An exciton in a polarizable monolayer

The Rytova–Keldysh attraction with screening length r₀ = 2 is v = ∫₀^∞ e^(−t) dt/√(r² + 4t²). In excitonic units the relative motion in the continuum plane has H = −½∇² + V, with V = −v. Enclose E, the second level with angular momentum m = 2.

Bounds are rounded outwards (lower ones down, upper ones up), and coefficients so as to lower each tangent and raise the parabola. Gaps and percentages come from the printed numbers.

On radial functions, with measure r dr, H = −½(d²/dr² + (1/r)d/dr) + 2/r² + V. Near 0, v ≈ 0.5 ln(2.246/r) + 0.25r, and far out v ≈ 1/r − 4/r³. Since V ≥ −1/r, the Coulomb level with one node, n = 7/2, gives E ≥ −1²/(2·3.5²) = −2/49. V is convex in 1/r, so it lies above its tangent at r = 13, −0.00273 − 0.9445/r. Hence E ≥ −0.00273 − 0.9445²/(2·3.5²) ≥ −0.03915. V is concave in r², so it lies below the parabola −0.05715 + 0.00002799r² that touches at r = 26. Its frequency is ω = √0.00005598, so E ≤ −0.05715 + 5ω ≤ −0.01974.

Some values, each from the unrounded v:
r | r·v | V | tangent | parabola
0.5 | 0.428 | −0.856 | −1.89 | −0.0571
2 | 0.755 | −0.377 | −0.475 | −0.0570
5 | 0.911 | −0.182 | −0.192 | −0.0565
9 | 0.962 | −0.107 | −0.108 | −0.0549
10 | 0.968 | −0.0968 | −0.0972 | −0.0544
20 | 0.991 | −0.0495 | −0.0500 | −0.0460
30 | 0.996 | −0.0332 | −0.0342 | −0.0320
50 | 0.998 | −0.0200 | −0.0216 | 0.0128
90 | 1.00 | −0.0111 | −0.0132 | 0.170

Temple's E ≥ ⟨H⟩ − variance/(ρ − ⟨H⟩) needs a floor ρ under all but two levels of m = 2. The tangent at r = 21, with n = 9/2, gives −0.00076 − 0.9757²/(2·4.5²) ≥ −0.02427. That is used as ρ.

Lehmann's and Ritz's bounds from r² (1 + αr)exp(−αr), with a geometric sequence of α chosen afresh in each row. The moments (uncertified) are Ritz's, and the variance is that of the mixture with the highest Temple bound. Gaps are relative to the binding at the best upper bound.
functions | first α | ratio | ⟨r⟩ | ⟨v⟩ | variance | lower | upper | gap/binding | seconds, given the α
2 | 0.28 | 1.3 | 17.8 | 0.0702 | 1.7e-5 | −0.0381 | −0.0366 | 0.041 | 0.006
3 | 0.24 | 1.5 | 18.7 | 0.0681 | 2.2e-6 | −0.03697 | −0.03678 | 0.0052 | 0.008
4 | 0.3 | 1.2 | 18.0 | 0.0699 | 1.4e-6 | −0.03690 | −0.03679 | 0.0030 | 0.008
6 | 0.3 | 1.2 | 18.2 | 0.0694 | 3.1e-7 | −0.036829 | −0.036814 | 4.1e-4 | 0.01
9 | 0.2 | 1.3 | 18.3 | 0.0692 | 1.7e-9 | −0.03682066 | −0.03682052 | 3.8e-6 | 0.01
13 | 0.2 | 1.3 | 18.3 | 0.0692 | 1.7e-11 | −0.0368205308 | −0.0368205296 | 3.3e-8 | 0.02

So −0.0368205308 ≤ E ≤ −0.0368205296. Half of the variance comes from r < 2.6 with two functions, and from r < 47 with 13. Relative to the binding energy, the earlier lower bounds fall short of the best upper one by 11% (Coulomb) and 6.3% (tangent). With reduced mass 0.2 and mean permittivity 3, the units are 0.794 nm and 605 meV, and the binding is about 22.3 meV.

Some low levels:
m, level | tangent | parabola | lower | upper
0, 1 | −0.4776 | −0.2527 | −0.374643 | −0.374614
1, 1 | −0.1547 | −0.102 | −0.141609 | −0.141606
0, 2 | −0.1547 | −0.0517 | −0.108701 | −0.108680
2, 1 | −0.0714 | −0.0517 | −0.068674 | −0.068672
1, 2 | −0.0714 | −0.0303 | −0.061491 | −0.061490
0, 3 | −0.0714 | −0.01974 | −0.051148 | −0.051124
So 2p lies at least 0.0329 below 2s, with which 1/r makes it degenerate. The first two s levels' upper bounds give binding energies in the ratio 3.4, against 9 for 1/r.